Which solvable potential comes closest to a Coulomb-plus-square-root potential for bottom–charm mesons?

In the continuum in three dimensions, H = −0.4∇² + V(r), in GeV and GeV⁻¹, for a reduced mass of 1.25, with V(r) = −0.2/r + 0.7√r. With n radial nodes, bound the levels (n = 0, ℓ = 1), (n = 1, ℓ = 0), (n = 0, ℓ = 2) and (n = 1, ℓ = 1) by pointwise comparison with solvable potentials. Errors, in brackets, are relative to the kinetic energy.

Bounds are rounded outwards (lower ones down, upper ones up). Errors and the gap come from the printed numbers.

Let U be V plus the centrifugal term. If U − W ≥ c everywhere, min–max puts each level above c plus W's level, and U − W ≤ c puts it below. Each c is proved in interval arithmetic, for rounded parameters. Only some of the forms tried are listed. On each side the last is the best, leaving aside any that barely improves on a simpler one. Errors are measured from the middle of the node count's interval.

For n = 0, ℓ = 1, U = −0.2/r + 0.7√r + 0.8/r², and a validated node count gives 1.35427 < E < 1.35428, with a kinetic energy near 0.324.
- The Coulomb form, W = 0.4[s(s − 1)/r² − b/r], has the level 0.4[−b²/(2n + 2s)²]. With s = 2 and b = 3.53: W = 0.8/r² − 1.412/r and U − W ≥ 1.5885, tightest at r ≈ 2.3. Adding 0.4[−(3.53/4)²] ≈ −0.31152 gives E ≥ 1.276 (24%).
- The Pöschl–Teller form, W = 0.4[α²s(s − 1)/sinh²(αr) − α²b(b + 1) sech²(αr)], has the level 0.4[−α²(b − s − 2n)²] if b > s + 2n. With α = 0.28, s = 1.73 and b = 5.24: W = 0.039604544/sinh²(0.28r) − 1.025396736 sech²(0.28r) and U − W ≥ 1.73128, tightest at r ≈ 1.4 and 3.4. Adding 0.4[−(0.28·3.51)²] ≈ −0.38636 gives E ≥ 1.3449 (2.9%).
- From below, the search found no gain from moving s away from 2 in the Coulomb form.
- The oscillator form, W = 0.4[s(s − 1)/r² + b²r²], has the level 0.4[b(4n + 2s + 1)]. With s = 2 and b = 0.324: W = 0.8/r² + 0.0419904r² and U − W ≤ 0.7707, tightest at r ≈ 2.8. Adding 0.4[0.324·5] ≈ 0.6480 gives E ≤ 1.419 (20%).
- The trigonometric Rosen–Morse form, W = 0.4[s(s − 1)α²/sin²(αr) − bα cot(αr)], has the level 0.4[−b²/(2n + 2s)² + α²(n + s)²] inside a wall at π/α. With α = 0.36, s = 2.45 and b = 3.77: W = 0.1841616/sin²(0.36r) − 0.54288 cot(0.36r) and U − W ≤ 1.28911, tightest at r ≈ 1.5 and 3.4. Adding 0.4[0.882² − (3.77/4.9)²] ≈ 0.07439 gives E ≤ 1.3635 (2.8%).
- From above, the search found no gain from moving s away from 2 in the oscillator form.
The gap is 5.7%. This is how far the two best curves lie from U:
r | 0.98 | 1.7 | 2.5 | 3.6 | 4.9
probability inside r | 2% | 16% | 48% | 84% | 98%
Pöschl–Teller, below | 0.0295 | 0.0025 | 0.0056 | 0.0004 | 0.0320
trigonometric Rosen–Morse, above | 0.0354 | 0.0018 | 0.0036 | 0.0005 | 0.0445

For n = 1, ℓ = 0, U = −0.2/r + 0.7√r, and a validated node count gives 1.5042 < E < 1.5043, with a kinetic energy near 0.358.
- Coulomb, with s = 1 and b = 3.49: W = −1.396/r and U − W ≥ 1.5815, tightest at r ≈ 2.3. Adding 0.4[−(3.49/4)²] ≈ −0.304503 gives E ≥ 1.276 (64%).
- Pöschl–Teller, with α = 0.35, s = 0.78 and b = 4.69: W = −0.0084084/sinh²(0.35r) − 1.3076189 sech²(0.35r) and U − W ≥ 1.6341, tightest at r ≈ 0.49 and 3.9. Adding 0.4[−(0.35·1.91)²] ≈ −0.1788 gives E ≥ 1.455 (14%).
- Oscillator, with s = 1 and b = 0.26: W = 0.02704r² and U − W ≤ 0.9224, tightest at r ≈ 3.7. Adding 0.4[0.26·7] ≈ 0.7280 gives E ≤ 1.651 (41%).
- Trigonometric Rosen–Morse, with α = 0.41, s = 1.38 and b = 2.56: W = 0.035260656/sin²(0.41r) − 0.41984 cot(0.41r) and U − W ≤ 1.287, tightest at r ≈ 0.62 and 4.2. Adding 0.4[0.9758² − (2.56/4.76)²] ≈ 0.2652 gives E ≤ 1.553 (14%).

For n = 0, ℓ = 2, U = −0.2/r + 0.7√r + 2.4/r², and a validated node count gives 1.60233 < E < 1.60234, with a kinetic energy near 0.358.
- Coulomb, with s = 3 and b = 5.57: W = 2.4/r² − 2.228/r and U − W ≥ 1.8859, tightest at r ≈ 3.2. Adding 0.4[−(5.57/6)²] ≈ −0.3447 gives E ≥ 1.541 (17%).
- Pöschl–Teller, with α = 0.2, s = 2.65 and b = 7.94: W = 0.06996/sinh²(0.2r) − 1.1357376 sech²(0.2r) and U − W ≥ 2.04558, tightest at r ≈ 2.2 and 4.4. Adding 0.4[−(0.2·5.29)²] ≈ −0.44775 gives E ≥ 1.5978 (1.3%).
- Oscillator, with s = 3 and b = 0.26: W = 2.4/r² + 0.02704r² and U − W ≤ 0.9224, tightest at r ≈ 3.7. Adding 0.4[0.26·7] ≈ 0.7280 gives E ≤ 1.651 (14%).
- Trigonometric Rosen–Morse, with α = 0.26, s = 3.66 and b = 5.99: W = 0.263250624/sin²(0.26r) − 0.62296 cot(0.26r) and U − W ≤ 1.51248, tightest at r ≈ 2.2 and 4.5. Adding 0.4[0.9516² − (5.99/7.32)²] ≈ 0.09437 gives E ≤ 1.6069 (1.3%).

For n = 1, ℓ = 1, U = −0.2/r + 0.7√r + 0.8/r², and a validated node count gives 1.7238 < E < 1.7239, with a kinetic energy near 0.383.
- Coulomb, with s = 2 and b = 5.55: W = 0.8/r² − 2.22/r and U − W ≥ 1.8834, tightest at r ≈ 3.2. Adding 0.4[−(5.55/6)²] ≈ −0.3423 gives E ≥ 1.541 (48%).
- Pöschl–Teller, with α = 0.21, s = 1.69 and b = 8.06: W = 0.020570004/sinh²(0.21r) − 1.288136304 sech²(0.21r) and U − W ≥ 2.0442, tightest at r ≈ 1.3 and 5.2. Adding 0.4[−(0.21·4.37)²] ≈ −0.3369 gives E ≥ 1.707 (4.4%).
- Oscillator, with s = 2 and b = 0.221: W = 0.8/r² + 0.0195364r² and U − W ≤ 1.0449, tightest at r ≈ 4.5. Adding 0.4[0.221·9] ≈ 0.7956 gives E ≤ 1.841 (31%).
- Trigonometric Rosen–Morse, with α = 0.27, s = 2.68 and b = 5.21: W = 0.131289984/sin²(0.27r) − 0.56268 cot(0.27r) and U − W ≤ 1.5479, tightest at r ≈ 1.4 and 5.5. Adding 0.4[0.9936² − (5.21/7.36)²] ≈ 0.1945 gives E ≤ 1.743 (5.0%).

By these comparisons, the step from (n = 0, ℓ = 1) up to (n = 1, ℓ = 0) is between 0.09 and 0.21, which proves their order.